¹⁶N in the p1/2–s1/2–d5/2 shell model with a Gaussian force

¹⁶N is modelled as one proton and three neutrons outside an inert ¹²C core, in the finite basis of the orbits 0p1/2, 1s1/2 and 0d5/2 at ε = 0, 3.1 and 3.9 MeV. They interact only through the force v exp(−r₁₂²/(0.8 b)²), for oscillator orbitals of length b, with v = −48, −32, 16 and 80 MeV in triplet-even, singlet-even, triplet-odd and singlet-odd states. Bound the ground-state energy E, the lowest of 186 levels.

Bounds are rounded outwards (lower ones down, upper ones up). Gaps come from the printed numbers.

Diagonal elements of the interaction V, in MeV:
p1/2–p1/2, J = 0, 1: −0.91, −1.94
p1/2–s1/2, J = 0, 1: −2.72, −0.88 (T = 0) and 0.56, −0.23 (T = 1)
p1/2–d5/2, J = 2, 3: −2.29, −1.80 (T = 0) and 0.40, −0.81 (T = 1)
s1/2–s1/2, J = 0, 1: −1.65, −2.47
s1/2–d5/2, J = 2, 3: 0.20, −2.08 (T = 0) and −0.70, 0.34 (T = 1)
d5/2–d5/2, J = 0…5: −1.64, 0.02, −0.29, −0.71, −0.10, −2.24
Between J = 0 pairs in p1/2, s1/2, d5/2, V ≈ [−0.91, −0.35, −1.45; −0.35, −1.65, −0.61; −1.45, −0.61, −1.64].

Average over all determinants of protons (p1/2)¹, neutrons (p1/2)² (s1/2)¹. Pair counts times means of the unrounded V, isospin 0 then 1, are 1.5·(−1.936) + 1.5·(−0.913) for p1/2–p1/2 and 0.5·(−1.343) + 2.5·(−0.035) for p1/2–s1/2. With Σε = 3.1, this centroid gives E ≤ −1.93.

H is the sum over 6 pairs of V + (ε₁ + ε₂)/3, whose lowest eigenvalues, with their (J, T), are at least −2.575 (1⁺, 0), −1.858 (0⁺, 1), −1.688 (0⁻, 0) and −0.988 (2⁻, 0). So E ≥ 6·(−2.575) ≥ −15.45. By Yang's bound one pair state holds at most 4·18/(2·20) = 9/5 pairs, so filling the multiplets gives E ≥ (27/5)·(−2.575) + (3/5)·(−1.858) ≥ −15.02.

Minimizing ⟨H⟩ over two-body density matrices that obey necessary conditions gives a lower bound. Coupled to good angular momentum, the matrix has 30 entries, with ⟨T²⟩ ≥ 2. D, Q and G require ⟨O†O⟩ ≥ 0 for O = aa, a†a† and a†a, and T1 and T2 require ⟨O†O + OO†⟩ ≥ 0 for a†a†a† and a†a†a, in blocks labelled by the rank, parity and isospin of O. Where a row's optimum clearly violates a block not yet imposed, one is named. The last row gives up isospin averaging, to fix exactly Z = 1 valence proton.
conditions | blocks, largest size | E ≥ | gap | violated eigenvalue | time
D | 16, 3 | −12.59 | 708% | G(1⁺, 0): −0.36 | 10 ms
DQ | 32, 3 | −12.59 | 708% | G(1⁺, 0): −0.36 | 20 ms
DG | 36, 3 | −6.44 | 242% | T2(3/2⁻, 1/2): −0.036 | 30 ms
DQG | 52, 3 | −6.44 | 242% | T2(3/2⁻, 1/2): −0.036 | 30 ms
+T1 | 75, 8 | −6.44 | 242% | T2(3/2⁻, 1/2): −0.036 | 60 ms
+T2 | 102, 24 | −6.11 | 217% | – | 0.2 s
+sharp Z | 110, 48 | −3.52 | 20% | – | 1 s
From above, Hartree–Fock (80 ms) gives −2.29 and diagonalization in the better parity sector (90 states, 10 ms) gives −3.25. So −3.52 ≤ E ≤ −3.25 MeV, with the lower bound from the +sharp Z row, whose own certificate isn't printed. Gaps to that upper bound are shares of 1.32 MeV, the trial state's gain below the centroid.

In the trial state, the DQG certificate's squares make up its gap of 3.19 MeV (G 96%, D 4%). Of its 20 G blocks, these matter most. Listed, from unrounded values, are the lowest eigenvalue at the DQ optimum, the MeV lost if the block is dropped, its squares' value in the trial state, and the main transitions in its leading square.
block | eigenvalue | loss | value | transitions
(1⁺, 0) | −0.36 | 2.1 | 2.63 | 76% d5/2→d5/2, 12% p1/2→p1/2, 12% s1/2→s1/2
(3⁻, 0) | −0.24 | 1.0 | 0.17 | 93% d5/2→p1/2, 7% p1/2→d5/2
(2⁻, 0) | −0.08 | 0.33 | 0.11 | 99% d5/2→p1/2
(1⁻, 0) | −0.19 | 0.31 | 0.07 | 94% s1/2→p1/2, 6% p1/2→s1/2
(0⁻, 0) | −0.04 | 0.059 | 0.04 | 100% s1/2→p1/2
(3⁺, 0) | −0.10 | 0.025 | 0.03 | 97% d5/2→d5/2

The orbits' occupations (uncertified), and the number of pairs in the fullest J = 0 isotriplet, with I the total spin:
optimum | p1/2 | s1/2 | d5/2 | pairs | ⟨I²⟩
DQ | 3.02 | 0.21 | 0.77 | 4.00 | −14.3
DQG | 2.94 | 0.48 | 0.58 | 2.19 | 0.0
+T1 | 2.94 | 0.48 | 0.58 | 2.19 | 0.0
+T2 | 3.03 | 0.46 | 0.51 | 2.16 | 0.3
Hartree–Fock | 3.00 | 0 | 1.00 | 1.50 | 12.0
diagonalization | 2.78 | 1.03 | 0.19 | 1.39 | 0

With ⟨H⟩ ≤ −3.25 added, the last rung proves that the lowest state has, on average, 2.28 to 2.90 nucleons in p1/2, 0.03 to 1.13 in s1/2 and 0.12 to 1.47 in d5/2. So p1/2 holds at least 0.10 fewer than the 3 of simple filling.